Weighted cluster bounds for the ionic Hubbard model on the two-leg ladder at n = 1

Spin-½ electrons move on an infinite one-dimensional lattice with sites A, B, C and D in each cell. Each cell's bonds, with the far end's cell offset in brackets, are of two types:
  α (legs): A–C, B–D, C–A(1), D–B(1)
  β (rungs): A–B, C–D
Each site has three bonds.

  H = −Σ_bonds t T_ij + Σ_sites [(U/2) q_i² + ε q_i],

with T_ij = Σ_σ (c†_iσ c_jσ + h.c.) and q_i = n_i − 1. Here t = 1 and U = 5; ε = −0.5 on A and D; ε = 0.5 on B and C. There is n = 1 electron per site, and e is the ground-state energy per site. How well do clusters of 2 to 8 sites, and stars, bound e from below?

Bounds are rounded outwards (lower ones down, upper ones up), and levels are rounded down unless marked “about”. Unless stated otherwise, gaps and percentages come from the printed numbers.

Single bonds. Sharing each site's terms equally among its bonds writes H as a sum of two-site operators h.
  α, 4 per cell (1 = A, 2 = C): h = −T_12 + (5/6)(q_1² + q_2²) − (1/6) q_1 + (1/6) q_2. Its covalent and two ionic singlets form [[0, −√2, −√2], [−√2, 4/3, 0], [−√2, 0, 2]]. With N = 0 to 4 electrons the lowest levels are 5/3, 5/6 − (1/6)√37 ≥ −0.1805, −1.3448, 5/6 − (1/6)√37 ≥ −0.1805 and 5/3.
  β, 2 per cell (1 = A, 2 = B): the same h as α.
The minima add, so e ≥ [4 × (−1.3448) + 2 × (−1.3448)]/4 = −2.0172.

Stars. Give each site its own terms and half of each of its bonds. Its neighbours then enter through a single orbital 2, with hopping ½√(Σt²).
  A and D: Σt² = 3 × 1², so h = −√0.75 T_12 + 2.5 q_1² − 0.5 q_1, with lowest levels 3, 1.5 − √3 ≥ −0.2321, −0.9015, 1 − 0.5√7 ≥ −0.3229 and 2 for N = 0 to 4.
  B and C: Σt² = 3 × 1², so h = −√0.75 T_12 + 2.5 q_1² + 0.5 q_1, with lowest levels 2, 1 − 0.5√7 ≥ −0.3229, −0.9015, 1.5 − √3 ≥ −0.2321 and 3 for N = 0 to 4.
So e ≥ [2 × (−0.9015) + 2 × (−0.9015)]/4 = −0.9015.

Upper bounds come from trial states. Uncorrelated sites, filled at random so as to minimize just the on-site terms, have energy 0. A Hartree–Fock state (local spins up to 0.40, hardly any net spin) gives e ≤ −0.5443. Matrix-product states of bond dimension 16, 40 and 100 give e ≤ −0.5993, −0.6190 and −0.6221. A gap is the distance from a lower bound to −0.6221, relative to the energy 0.6221 gained over the uncorrelated sites.

Anderson's clusters. Averaging a ground state over the lattice's symmetries keeps its energy and gives equivalent terms equal means. The equivalent sites are A ~ D and B ~ C. So if a cluster operator h has the same total coefficient, for each type of term, as one cell of H − μ Σ q_i, then 4e = ⟨h⟩, which is at least the lowest level λ of h over all sectors of particle number and Sᶻ. Each bound has its own best μ, and a cluster's means refer to a mixture of the lowest states of h with the right density. The table gives the lower bound on e when each total is shared equally, and when the shares are optimized. Sites are named by position, so B1 is site B of cell 1.
row | sites | shape | bonds | largest sector | equal weights | optimized | gap | seconds
(a) | A0 B0 C0 | path | 1α 1β | 9 | −1.4133 | −1.3210 | 112% | <0.1
(b) | A0 B0 C0 D0 | 4-ring | 2α 2β | 36 | −1.1433 | −1.1433 | 84% | <0.1
(c) | A0 C0 D0 A1 | star | 2α 1β | 36 | −0.9642 | −0.9642 | 55% | <0.1
(d) | A0 B0 C0 D0 A1 | 4-ring, one dangling site | 3α 2β | 100 | −0.9124 | −0.8425 | 35% | 0.2
(e) | A0 B0 C0 D0 A1 B1 | two 4-rings | 4α 3β | 400 | −0.8704 | −0.7880 | 27% | 0.2
(f) | A0 B0 C0 D0 A1 B1 C1 | two 4-rings, one dangling site | 5α 3β | 1225 | −0.8090 | −0.7289 | 17% | 2
(g) | A0 B0 C0 D0 A1 B1 C1 D1 | three 4-rings | 6α 4β | 4900 | −0.7711 | −0.6843 | 10% | 10
Optimized, (f) with 7 sites beats every equal-weight row. At equal size, optimized (c) beats (b) despite having fewer bonds.

Number the sites as listed, from 1. Row (a) has bonds α 13, β 12. Its optimized weights, at μ = 0.06, round to
  h = −4 T_13 − 2 T_12 + 5 q_1² − 0.18 q_2² + 5.18 q_3² − 1.12 q_1 − 0.02 q_2 + 0.9 q_3.
With 0, 1, 2, … electrons the lowest levels are about 10.24, 0.68, −5.283, −5.284, −5.281, 0.47, 9.76. The proved minimum gives e ≥ −5.2842/4 ≥ −1.3211. A separate certificate, not shown, has less rounded coefficients, and its own minimum over all particle numbers gives −1.3210.

Row (d) has bonds α 13 24 35, β 12 34. Its optimized weights, at μ = 0.78, round to
  h = −2.05 T_13 − 0.61 T_24 − 1.34 T_35 − 0.7 T_12 − 1.3 T_34 + 2.73 q_1² + 1.3 q_4² + 0.97 q_5² + 0.34 q_2² + 4.66 q_3² − 1.09 q_1 − 0.82 q_4 − 0.65 q_5 − 0.47 q_2 − 0.09 q_3.
The levels are about 13.12, 6.23, 1.44, −0.64, −2.31, −3.370, −3.371, −3.07, −2.52, 0.74, 6.88. The proved minimum gives e ≥ −3.3707/4 ≥ −0.8427. A separate certificate with less rounded coefficients gives −0.8425.

Row (e) has bonds α 13 24 35 46, β 12 34 56. Its optimized weights, at μ = 0, round to
  h = −2(T_13 + T_35)/2 − 2(T_24 + T_46)/2 − 0.56(T_12 + T_56)/2 − 1.44 T_34 + 1.24(q_1² + q_5²)/2 + 3.76 q_4² + 1.24(q_2² + q_6²)/2 + 3.76 q_3² − 0.24(q_1 + q_5)/2 − 0.76 q_4 + 0.24(q_2 + q_6)/2 + 0.76 q_3.
The levels are about 10.00, 4.21, 0.27, −1.01, −2.05, −2.73, −3.152, −2.73, −2.05, −1.01, 0.27, 4.21, 10.00. The proved minimum gives e ≥ −3.1520/4 = −0.7880.

Row (f) has bonds α 13 24 35 46 57, β 12 34 56. In its certificate, at μ = −0.19, h is the sum over rows of the coefficient times the average of the operators.
operators | equal share | mean at equal shares (uncertified) | optimized coefficient, rounded
T_ij on α bonds, total −4:
  T_13 | 1/5 | 1.11 | −0.79
  T_24 | 1/5 | 0.93 | −0.54
  T_35 | 1/5 | 0.78 | −1.45
  T_46 | 1/5 | 1.16 | −0.62
  T_57 | 1/5 | 1.20 | −0.6
T_ij on β bonds, total −2:
  T_12 | 1/3 | 0.76 | −0.22
  T_34 | 1/3 | 0.34 | −1.14
  T_56 | 1/3 | 0.61 | −0.64
q_i² on A and D, total 5:
  q_1² | 1/3 | 0.20 | 0.34
  q_4² | 1/3 | 0.24 | 1.96
  q_5² | 1/3 | 0.25 | 2.7
q_i² on B and C, total 5:
  q_2² | 1/4 | 0.19 | 0.33
  q_3² | 1/4 | 0.23 | 3.85
  q_6² | 1/4 | 0.20 | 0.69
  q_7² | 1/4 | 0.16 | 0.13
q_i on A and D, total −0.62:
  q_1 | 1/3 | 0.04 | 0.04
  q_4 | 1/3 | 0.04 | −0.27
  q_5 | 1/3 | 0.05 | −0.39
q_i on B and C, total 1.38:
  q_2 | 1/4 | −0.05 | 0.17
  q_3 | 1/4 | −0.04 | 0.85
  q_6 | 1/4 | −0.04 | 0.24
  q_7 | 1/4 | −0.04 | 0.12
The levels are about 9.24, 4.29, 0.60, −1.33, −2.02, −2.55, −2.917, −2.915, −2.66, −2.11, −1.39, −0.30, 1.39, 4.96, 10.76. The proved minimum gives e ≥ −2.9172/4 = −0.7293. A separate certificate with less rounded coefficients gives −0.7289. Equal weights let ⟨T_12⟩ exceed ⟨T_34⟩ by 0.42, and the optimum brings both to about 0.56.

Reweighting (f) gains 0.0801, or 43% of its gap at equal weights. By the unrounded bounds of separate runs, reweighting only T_ij gives 24% of that gain, only q_i² gives 10% and only q_i gives under 1%. Reweighting all but T_ij gives 11%, all but q_i² gives 24% and all but q_i gives 91%.

The gap 0.1068 of (f) splits among the terms of H by the difference of their uncertified means:
term | coefficient per site | mean in the bound | in the best trial state | part of the gap
T_ij on α bonds | −1 | 0.9731 | 0.7513 | 0.222
T_ij on β bonds | −0.5 | 0.5559 | 0.5919 | −0.018
q_i² on A and D | 1.25 | 0.2274 | 0.1796 | −0.060
q_i² on B and C | 1.25 | 0.2138 | 0.1796 | −0.043
q_i on A and D | −0.25 | 0.0588 | 0.0475 | 0.003
q_i on B and C | 0.25 | −0.0588 | −0.0475 | 0.003

Result: −0.6843 ≤ e ≤ −0.6221, a gap of 10%. The lower bound comes from row (g), by a separate certificate that is not shown. The best mean-field energy found, −0.5443, is too high by 0.0778 to 0.1400.